A lower bound worked in full for ClBO with O–B–Cl at 120°, (4e, 4o)

The model geometry is linear, with these bond lengths in Å: B–O 1.20; B–Cl 1.69. From there the angle O–B–Cl is set to 120°. H is the Coulomb Hamiltonian of 4 electrons in the 4 natural orbitals of a ¹A′ CASSCF/def2-SVP solution, with 13 inner orbitals (11 a′, 2 a″) kept full.

Orbitals (Cs labels; main atomic weights):
1 (a″): π(B–O); O 2p 77%, B 2p 21%
2 (a′): in-plane π(B–O); O 2p 69%, B 2p 21%
3 (a′): in-plane π*(B–O); B 2p 47%, O 2p 28%
4 (a″): π*(B–O); B 2p 65%, O 2p 20%, non-valence 11%

With E_pq = Σ_σ a†_pσ a_qσ, and leaving out the constant energy of the nuclei and inner orbitals, H = Σ h_pq E_pq + ½ Σ (pq|rs)(E_pq E_rs − δ_qr E_ps). The integrals below, rounded to whole millihartrees (mEh), define this finite model, whose lower bounds say nothing about the continuum. Those not related to them by permutation symmetry are zero.
h₁₁ = −2272, h₂₂ = −2216, h₃₃ = −1652, h₄₄ = −1502, h₁₄ = 423, h₂₃ = −444
(11|11) = 642, (22|22) = 596, (33|33) = 562, (44|44) = 543, (11|22) = 560, (11|33) = 506, (11|44) = 556, (22|33) = 548, (22|44) = 507, (33|44) = 498
(12|12) = 28, (13|13) = 18, (14|14) = 161, (23|23) = 181, (24|24) = 22, (34|34) = 31
(11|14) = −168, (11|23) = 152, (12|13) = 10, (12|24) = −4, (12|34) = −23, (13|24) = −18, (13|34) = −1, (14|22) = −124, (14|23) = −134, (14|33) = −84, (14|44) = −101, (22|23) = 137, (23|33) = 69, (23|44) = 86, (24|34) = −5

Enclose its lowest singlet energy E by a trial state and a certificate short enough to check.

Energy bounds are rounded outwards (lower ones down, upper ones up), and floors on eigenvalues and the certificate's constant are rounded down. Gaps come from the printed energies.

The determinant Φ with occupations |2200⟩ has E₀ = 2h₁₁ + 2h₂₂ + (11|11) + (22|22) + 4(11|22) − 2(12|12) = −5554. These orthogonal functions have its spin:
E₃₂E₄₁Φ, with squared norm 4 and coupling to Φ −2(13|24) + 4(14|23) = −500
E₃₂²Φ/2, with coupling to Φ (23|23) = 181, lies −2h₂₂ + 2h₃₃ − (22|22) + (33|33) − 4(11|22) + 4(11|33) + 2(12|12) − 2(13|13) = 898 above it
E₄₁²Φ/2, with coupling to Φ (14|14) = 161
E₃₁²E₄₂²Φ/4, with coupling to Φ 0
On Φ and these, H − E₀ has the lower triangle [0; −500, 5518; 181, −490, 898; 161, −490, 0, 1241; 0, −500, 161, 181, 2281]. The coefficients 1, 0.07, −0.16, −0.1, 0.03 give E ≤ −5554 − 82.5257/1.0561 ≤ −5632.14. Full CI, which is numerically exact, gives E ≤ −5635.794, so the correlation energy E₀ − E is 81.794 mEh.

On 4 electrons, H is a sum over pairs of K = (h + h′)/3 + v, where h and h′ act on the pair's two electrons and v is their repulsion. A singlet has on average 3 singlet and 3 triplet pairs. Each costs at least K's lowest eigenvalue for its spin (the D condition). The normalized pair 11 has 2×(−2272)/3 + 642 = −872.7, and 12 has (−2272 − 2216)/3 + 560 ± 28. Here are K's blocks, as rounded lower triangles, each with a floor on its eigenvalues that was proved by exact elimination.
Singlet 11, 14, 22, 23, 33, 44: [−872.7; −38.2, −541.0; 28.0, −5.7, −881.3; 14.1, −41.0, −15.6, −560.3; 18.0, −1.4, 181.0, −111.7, −539.3; 161.0, 56.6, 22.0, −7.1, 31.0, −458.3] ≥ −967.6
Singlet 12, 13, 24, 34: [−908.0; 14.0, −784.0; 13.0, −157.0, −710.3; −152.0, 56.0, −67.0, −522.3] ≥ −968.6
Triplet 12, 13, 24, 34: [−964.0; −6.0, −820.0; −21.0, 111.0, −754.3; 116.0, −58.0, −57.0, −584.3] ≥ −997.9
Triplet 14, 23: [−863.0; −5.0, −922.3] ≥ −922.8
So E ≥ −3×968.6 − 3×997.9 = −5899.5, a gap of 322% of the correlation energy.

Holes give the Q condition. The full shell has the Fock elements F₁₁ = −2272 + 642 + 2×560 − 28 + 2×506 − 18 + 2×556 − 161 = 1407, F₂₂ = −2216 + 596 + 2×560 − 28 + 2×548 − 181 + 2×507 − 22 = 1379, F₃₃ = −1652 + 562 + 2×506 − 18 + 2×548 − 181 + 2×498 − 31 = 1784, F₄₄ = −1502 + 543 + 2×556 − 161 + 2×507 − 22 + 2×498 − 31 = 1949, F₁₄ = −257 and F₂₃ = 233, and the energy tr(h + F) = −1123. Its 4 holes have −F for h and the same repulsion, and form 3 singlet and 3 triplet pairs.
Singlet 11, 14, 22, 23, 33, 44: [−296.0; −116.4, −401.7; 28.0, −5.7, −323.3; 14.1, −41.0, 83.9, −325.3; 18.0, −1.4, 181.0, −12.3, −627.3; 161.0, −21.7, 22.0, −7.1, 31.0, −756.3] ≥ −811.2
Singlet 12, 13, 24, 34: [−340.7; 84.3, −539.7; −42.3, −157.0, −580.3; −152.0, 0.7, 3.3, −715.3] ≥ −773.9
Triplet 12, 13, 24, 34: [−396.7; 64.3, −575.7; 34.3, 111.0, −624.3; 116.0, −2.7, 13.3, −777.3] ≥ −812.9
Triplet 14, 23: [−723.7; −5.0, −687.3] ≥ −724.4
So E ≥ −1123 − 3×811.2 − 3×812.9 = −5995.3, a gap of 440%.

Subtracting squares first does better. Let γ_pq = ⟨E_pq⟩ and Γ_pq,rs = Σ_στ ⟨a†_pσ a†_qτ a_sτ a_rσ⟩ = Γ_qp,sr = Γ_rs,pq in a real state, so that ⟨H⟩ = Σ h_pq γ_pq + ½ Σ (pr|qs) Γ_pq,rs. ‖B‖² is ⟨B†B⟩ summed over any spin components, and P†_pq = a†_p↑a†_q↓ + a†_q↑a†_p↓ (one term if p = q).
s₁ = ‖E₁₄ − 0.57E₂₃ − 0.25E₃₂ + 0.22E₄₁‖² = 0.0484γ₁₁ + 0.0625γ₂₂ + 0.3249γ₃₃ + γ₄₄ + 1.0484Γ₁₄,₄₁ + 0.3874Γ₂₃,₃₂ + 0.44Γ₁₁,₄₄ − 0.7508Γ₁₂,₄₃ − 1.25Γ₁₃,₄₂ + 0.285Γ₂₂,₃₃
s₂ = ‖E₂₃ − 0.41E₄₄ + 0.18E₃₂ − 0.14E₄₁‖² = 0.0196γ₁₁ + 0.0324γ₂₂ + γ₃₃ + 0.1681γ₄₄ + 0.1148γ₁₄ + 0.0196Γ₁₄,₄₁ + 1.0324Γ₂₃,₃₂ + 0.1681Γ₄₄,₄₄ − 0.28Γ₁₂,₄₃ − 0.0504Γ₁₃,₄₂ + 0.1148Γ₁₄,₄₄ + 0.36Γ₂₂,₃₃ − 0.9676Γ₂₄,₃₄
s₃ = ‖P†₁₁ − 0.28P†₁₄ + 0.12P†₄₄‖² = 1.1712 − 1.0784γ₁₁ − 0.0928γ₄₄ + 0.6272γ₁₄ + 0.5Γ₁₁,₁₁ + 0.0784Γ₁₄,₁₄ + 0.0784Γ₁₄,₄₁ + 0.0072Γ₄₄,₄₄ − 0.56Γ₁₁,₁₄ + 0.12Γ₁₁,₄₄ − 0.0672Γ₁₄,₄₄
s₄ = ‖P†₁₂ + 0.3P†₁₃ − 0.15P†₃₄‖² = 2.225 − 1.09γ₁₁ − γ₂₂ − 0.1125γ₃₃ − 0.0225γ₄₄ + 0.09γ₁₄ − 0.6γ₂₃ + Γ₁₂,₁₂ + Γ₁₂,₂₁ + 0.09Γ₁₃,₁₃ + 0.09Γ₁₃,₃₁ + 0.0225Γ₃₄,₃₄ + 0.0225Γ₃₄,₄₃ + 0.6Γ₁₂,₁₃ + 0.6Γ₁₂,₃₁ − 0.3Γ₁₂,₃₄ − 0.3Γ₁₂,₄₃ − 0.09Γ₁₃,₃₄ − 0.09Γ₁₃,₄₃
s₅ = ‖P†₂₂ + 0.19P†₃₃ + 0.15P†₁₁ + 0.06P†₄₄‖² = 1.0622 − 0.0225γ₁₁ − γ₂₂ − 0.0361γ₃₃ − 0.0036γ₄₄ + 0.01125Γ₁₁,₁₁ + 0.5Γ₂₂,₂₂ + 0.01805Γ₃₃,₃₃ + 0.0018Γ₄₄,₄₄ + 0.15Γ₁₁,₂₂ + 0.0285Γ₁₁,₃₃ + 0.009Γ₁₁,₄₄ + 0.19Γ₂₂,₃₃ + 0.06Γ₂₂,₄₄ + 0.0114Γ₃₃,₄₄
s₆ = ‖E₃₄ − 0.97E₂₁ − 0.76E₁₃‖² = 0.9409γ₁₁ + 0.5776γ₃₃ + γ₄₄ + 0.9409Γ₁₂,₂₁ + 0.5776Γ₁₃,₃₁ + Γ₃₄,₄₃ + 1.4744Γ₁₁,₂₃ − 1.94Γ₁₃,₂₄ − 1.52Γ₁₄,₃₃
s₇ = ‖E₁₃ + 0.49E₃₄ − 0.28E₂₁‖² = 0.0784γ₁₁ + γ₃₃ + 0.2401γ₄₄ + 0.0784Γ₁₂,₂₁ + Γ₁₃,₃₁ + 0.2401Γ₃₄,₄₃ − 0.56Γ₁₁,₂₃ − 0.2744Γ₁₃,₂₄ + 0.98Γ₁₄,₃₃
s₈ = ‖P†₁₃ − 0.28P†₁₂ + 0.08P†₃₄‖² = 2.1696 − 1.0784γ₁₁ − 0.0784γ₂₂ − 1.0064γ₃₃ − 0.0064γ₄₄ − 0.16γ₁₄ + 0.56γ₂₃ + 0.0784Γ₁₂,₁₂ + 0.0784Γ₁₂,₂₁ + Γ₁₃,₁₃ + Γ₁₃,₃₁ + 0.0064Γ₃₄,₃₄ + 0.0064Γ₃₄,₄₃ − 0.56Γ₁₂,₁₃ − 0.56Γ₁₂,₃₁ − 0.0448Γ₁₂,₃₄ − 0.0448Γ₁₂,₄₃ + 0.16Γ₁₃,₃₄ + 0.16Γ₁₃,₄₃

In ⟨H⟩ − 251s₁ − 136s₂ − 175s₃ − 51.4s₄ − 165s₅ − 36.2s₆ − 48.7s₇ − 6s₈, these coefficients change:
constant: −1.1712×175 − 2.225×51.4 − 1.0622×165 − 2.1696×6 ≥ −507.61
γ₁₁: −2272 − 0.0484×251 − 0.0196×136 + 1.0784×175 + 1.09×51.4 + 0.0225×165 − 0.9409×36.2 − 0.0784×48.7 + 1.0784×6 ≈ −2069.76
γ₂₂: −2216 − 0.0625×251 − 0.0324×136 + 51.4 + 165 + 0.0784×6 ≈ −2019.22
γ₃₃: −1652 − 0.3249×251 − 136 + 0.1125×51.4 + 0.0361×165 − 0.5776×36.2 − 48.7 + 1.0064×6 ≈ −1921.38
γ₄₄: −1502 − 251 − 0.1681×136 + 0.0928×175 + 0.0225×51.4 + 0.0036×165 − 36.2 − 0.2401×48.7 + 0.0064×6 ≈ −1805.73
γ₁₄: 846 − 0.1148×136 − 0.6272×175 − 0.09×51.4 + 0.16×6 ≈ 716.96
γ₂₃: −888 + 0.6×51.4 − 0.56×6 = −860.52
Γ₁₁,₁₁: 321 − 0.5×175 − 0.01125×165 ≈ 231.64
Γ₁₂,₁₂: 560 − 51.4 − 0.0784×6 ≈ 508.13
Γ₁₂,₂₁: 28 − 51.4 − 0.9409×36.2 − 0.0784×48.7 − 0.0784×6 ≈ −61.75
Γ₁₃,₁₃: 506 − 0.09×51.4 − 6 ≈ 495.37
Γ₁₃,₃₁: 18 − 0.09×51.4 − 0.5776×36.2 − 48.7 − 6 ≈ −62.24
Γ₁₄,₁₄: 556 − 0.0784×175 = 542.28
Γ₁₄,₄₁: 161 − 1.0484×251 − 0.0196×136 − 0.0784×175 ≈ −118.53
Γ₂₂,₂₂: 298 − 0.5×165 = 215.5
Γ₂₃,₃₂: 181 − 0.3874×251 − 1.0324×136 ≈ −56.64
Γ₃₃,₃₃: 281 − 0.01805×165 ≈ 278.02
Γ₃₄,₃₄: 498 − 0.0225×51.4 − 0.0064×6 ≈ 496.81
Γ₃₄,₄₃: 31 − 0.0225×51.4 − 36.2 − 0.2401×48.7 − 0.0064×6 ≈ −18.09
Γ₄₄,₄₄: 271.5 − 0.1681×136 − 0.0072×175 − 0.0018×165 ≈ 247.08
Γ₁₁,₁₄: −336 + 0.56×175 = −238
Γ₁₁,₂₂: 28 − 0.15×165 = 3.25
Γ₁₁,₂₃: 20 − 1.4744×36.2 + 0.56×48.7 ≈ −6.1
Γ₁₁,₃₃: 18 − 0.0285×165 ≈ 13.3
Γ₁₁,₄₄: 161 − 0.44×251 − 0.12×175 − 0.009×165 ≈ 28.08
Γ₁₂,₁₃: 304 − 0.6×51.4 + 0.56×6 = 276.52
Γ₁₂,₃₁: 20 − 0.6×51.4 + 0.56×6 = −7.48
Γ₁₂,₃₄: −36 + 0.3×51.4 + 0.0448×6 ≈ −20.31
Γ₁₂,₄₃: −268 + 0.7508×251 + 0.28×136 + 0.3×51.4 + 0.0448×6 ≈ −25.78
Γ₁₃,₂₄: −46 + 1.94×36.2 + 0.2744×48.7 ≈ 37.59
Γ₁₃,₃₄: −2 + 0.09×51.4 − 0.16×6 ≈ 1.67
Γ₁₃,₄₂: −268 + 1.25×251 + 0.0504×136 ≈ 52.6
Γ₁₃,₄₃: −168 + 0.09×51.4 − 0.16×6 ≈ −164.33
Γ₁₄,₃₃: −2 + 1.52×36.2 − 0.98×48.7 ≈ 5.3
Γ₁₄,₄₄: −202 − 0.1148×136 + 0.0672×175 ≈ −205.85
Γ₂₂,₃₃: 181 − 0.285×251 − 0.36×136 − 0.19×165 ≈ 29.16
Γ₂₂,₄₄: 22 − 0.06×165 = 12.1
Γ₂₄,₃₄: 172 + 0.9676×136 ≈ 303.59
Γ₃₃,₄₄: 31 − 0.0114×165 ≈ 29.12
Sharing each, unrounded, among its equal moments gives new integrals, and a new K.
Singlet 11, 14, 22, 23, 33, 44: [−916.56; 0.70, −868.08; 3.25, −5.66, −915.15; −4.31, −41.00, −9.08, −822.18; 13.30, 3.75, 29.16, −105.25, −724.88; 28.08, 23.43, 12.10, −7.07, 29.12, −709.65] ≥ −920.90
Singlet 12, 13, 24, 34: [−916.62; −8.90, −897.24; −8.51, 45.10, −745.98; −23.05, 38.16, 3.38, −763.65] ≥ −920.89
Triplet 12, 13, 24, 34: [−793.12; −1.42, −772.77; 0.51, −7.51, −789.98; 2.73, −36.49, 13.38, −727.48] ≥ −793.27
Triplet 14, 23: [−631.02; −5.00, −708.89] ≥ −709.22
So E ≥ −507.61 − 3×920.90 − 3×793.27 = −5650.12, a gap of 18%, and with the short trial state −5650.12 ≤ E ≤ −5632.14.

What each square buys, with the weights optimized afresh each time:
square | E ≥ with those up to it | E ≥ with all but it
s₁ | −5763.2 | −5853
s₂ | −5753.5 | −5682.1
s₃ | −5750.4 | −5716.0
s₄ | −5701.9 | −5720.9
s₅ | −5671.6 | −5701.5
s₆ | −5667.5 | −5671.3
s₇ | −5651.1 | −5667.0
s₈ | −5649.8 | −5651.1

A semidefinite program over all squares of aa, a†a† and a†a (DQG) certifies −5638.32 (a gap of 3.1%, in 0.02 s). Adding T1 and T2′, the sums of two squares of cubic operators whose three-electron terms cancel, gives −5636.281 (a gap of 0.60%, in 0.07 s).